Moment hierarchy for the spin-1/2 XXZ model on the pendant-spin quartz net, J = (1, 1), Δ = 0.5

Spins 1/2 with Pauli matrices X, Y, Z sit on the infinite quartz net with one extra site hanging from every site. Its 3D cell has six sites (A1 to A3, B1 to B3), and A2(−1,−1,0) is A2 shifted by (−1,−1,0) cells. Each cell's nine bonds form two symmetry classes:
class 1, J₁ = 1: A1–A2, A1–A2(−1,−1,0), A1–A3(0,0,1), A1–A3(0,−1,1), A2–A3, A2–A3(1,0,0) (making a connected net)
class 2, J₂ = 1: A1–B1, A2–B2, A3–B3 (to the pendant sites, making dimers)
H = Σ J (XᵢXⱼ + YᵢYⱼ + Δ ZᵢZⱼ) counts each bond once, with Δ = 0.5. Bound the ground-state energy per site, e.

Bounds and proved ranges are rounded outwards (lower ends down, upper ends up). Gaps and percentages come from the printed numbers.

Let t₁, t₂ be the means of ⟨XX + YY⟩ over each class and z₁, z₂ those of ⟨ZZ⟩ over each class. Then e = t₁ + 0.5 t₂ + 0.5 z₁ + 0.25 z₂. Averaged over spin rotations about z, a bond has ⟨XX⟩ = ⟨YY⟩ = t/2. One bond splits into blocks with ZZ = −1 and 1, with levels −2.5, 1.5, 0.5. Term by term, e ≥ −(3/2) × 2.5 = −3.7500.

Any state bounds e from above. These repeat a unit along the given cell vectors, perhaps with commuting or disjoint gates on top, so that interval arithmetic can evaluate them on the infinite lattice.
optimized unit | repeated by | e ≤
twelve unentangled spins | (1,0,0) (0,1,0) (0,0,2) | −1.5 + 10⁻⁶
twelve spins with 18 commuting gates exp(−iθSᶻSᶻ), one a bond, in local axes | (1,0,0) (0,1,0) (0,0,2) | −1.7590
one 12-site cluster | (1,0,0) (0,1,0) (0,0,2) | −1.6983
one 16-site and one 8-site cluster joined by three 4-site gates | (1,2,0) (1,1,−2) (1,0,0) | −1.7454

The matrix ⟨P†Q⟩ over any list of operators is positive semidefinite in every state. A ground state averaged over symmetries keeps its energy, so entries can be equated under translations and 12 point operations, and many vanish or coincide by spin symmetries and time reversal. Optimizing over the remaining entries, or moments, is a semidefinite program, whose dual certificate is verified in interval arithmetic. Lists are centred on A1 and B1, with 1 included, and reach is the sum of an operator's sites' distances from the centre, in bonds. For example, with A1, A2, B1, A3(0,0,1) as sites 0 to 3, the matrix's real part includes
P \ Q | X₀ | X₁ | X₂ | iZ₀Y₂ | iZ₀Y₃
X₀ | 1 | (1/2)t₁ | (1/2)t₂ | (1/2)t₂ | (1/2)t₁
X₁ | (1/2)t₁ | 1 | ⟨X₁X₂⟩ | 0 | 0
X₂ | (1/2)t₂ | ⟨X₁X₂⟩ | 1 | −z₂ | 0
iZ₀Y₂ | (1/2)t₂ | 0 | −z₂ | 1 | ⟨X₁X₂⟩
iZ₀Y₃ | (1/2)t₁ | 0 | 0 | ⟨X₁X₂⟩ | 1

rung | operators added (how many at each centre) | moments | e ≥ | relative gap to −1.7590 | uncertified t₁, t₂, z₁, z₂ | seconds
1 | X, Y, Z to reach 1 (18+6); H's own bond strings to reach 1 (15+3) | 12 | −2.0483 | 16% | −1.04, −1.45, −0.27, −0.58 | <0.1
2 | X, Y, Z to reach 2 (66+18); H's own bond strings to reach 3 (63+15) | 259 | −2.0483 | 16% | −1.04, −1.45, −0.27, −0.58 | <0.1
3 | other Pauli strings on bonds to reach 1 (30+6) | 259 | −1.9170 | 9.0% | −1.03, −1.36, −0.22, −0.42 | 0.1
4 | products of spins two steps apart to reach 2 (234+36) | 991 | −1.8637 | 6.0% | −0.98, −1.38, −0.17, −0.44 | 0.9
5 | three-spin products to reach 2 (270+0) | 991 | −1.8556 | 5.5% | −0.97, −1.38, −0.18, −0.43 | 1
6 | X, Y, Z to reach 3 (192+66); other Pauli strings on bonds to reach 3 (126+30); three-spin products to reach 3 (702+108) | 3591 | −1.8171 | 3.3% | −0.96, −1.34, −0.17, −0.39 | 26
Three-spin products live on connected triples.

Starting from rung 5's −1.8556, each group of operators is either dropped or extended by one shell, and the extensions' gains were used to choose rung 6:
operators | e ≥ if dropped | next reach (how many) | moments | e ≥ if extended
X, Y, Z | −1.8556 | 3 (192+66) | 2083 | −1.8344
H's own bond strings | −1.8581 | 5 (207+63) | 2695 | −1.8483
other Pauli strings on bonds | −1.8556 | 3 (126+30) | 1577 | −1.8369
products of spins two steps apart | −1.8952 | not run | – | –
three-spin products | −1.8637 | 3 (702+108) | 1577 | −1.8308
Dropping products of spins two steps apart costs most, 0.0396 or 41% of that rung's gap. Of the extensions that were run, that of three-spin products gains most, 0.0248 or 26% of that rung's gap. Adding other Pauli strings on bonds gained 0.1313 at first, but none of that is lost by dropping them now.

Rung 6 raises the −3.7500 found by hand to −1.8171, with a separate certificate that isn't printed. So −1.8171 ≤ e ≤ −1.7590, which is 0.2590 to 0.3171 below the unentangled state's −1.5. Quantum Monte Carlo on 1296 sites at temperature 1/10 gives an uncertified −1.7798 ± 0.0003, 64% of the way from the lower bound to the upper. Minimizing and maximizing a mean under rung 5 and e ≤ −1.7590 bounds it too.
symmetry-averaged mean | rung 6, uncertified | best trial state | proved range
t₁ | −0.963 | −0.957 | −1.114 to −0.654
t₂ | −1.343 | −1.285 | −1.707 to −0.983
z₁ | −0.168 | −0.149 | not run
z₂ | −0.393 | −0.339 | −0.743 to −0.099
XX on A1–A3 (2 steps) | 0.386 | not run | 0.117 to 0.525
XX on A1–B2 (2 steps) | 0.438 | not run | 0.260 to 0.527
XX on A1–A2(−1,0,0) (3 steps) | −0.380 | not run | −0.762 to 0.271
XX on A1–A1(0,0,1) (3 steps) | −0.386 | not run | not run
XX on A1–A1(1,0,0) (4 steps) | 0.403 | not run | not run

At other values of Δ, rung 5 and a state with commuting gates, its repeating unit and angles chosen afresh for each row, give these bounds, beside the rung's uncertified means:
Δ | e ≥ | e ≤ | relative gap | t₁ | t₂ | z₁ | z₂ | XX on A1–A3
−0.1 | −1.6564 | −1.5983 | 3.6% | −1.04 | −1.28 | −0.12 | −0.29 | 0.46
0.1 | −1.7147 | −1.6447 | 4.3% | −1.03 | −1.32 | −0.14 | −0.34 | 0.44
0.3 | −1.7811 | −1.6985 | 4.9% | −1.00 | −1.35 | −0.16 | −0.39 | 0.42
0.7 | −1.9382 | −1.8255 | 6.2% | −0.93 | −1.40 | −0.20 | −0.48 | 0.37
0.9 | −2.0358 | −1.8972 | 7.3% | −0.84 | −1.38 | −0.28 | −0.57 | 0.31
1.3 | −2.3776 | −2.3025 | 3.3% | −0.46 | −0.97 | −0.67 | −0.87 | 0.09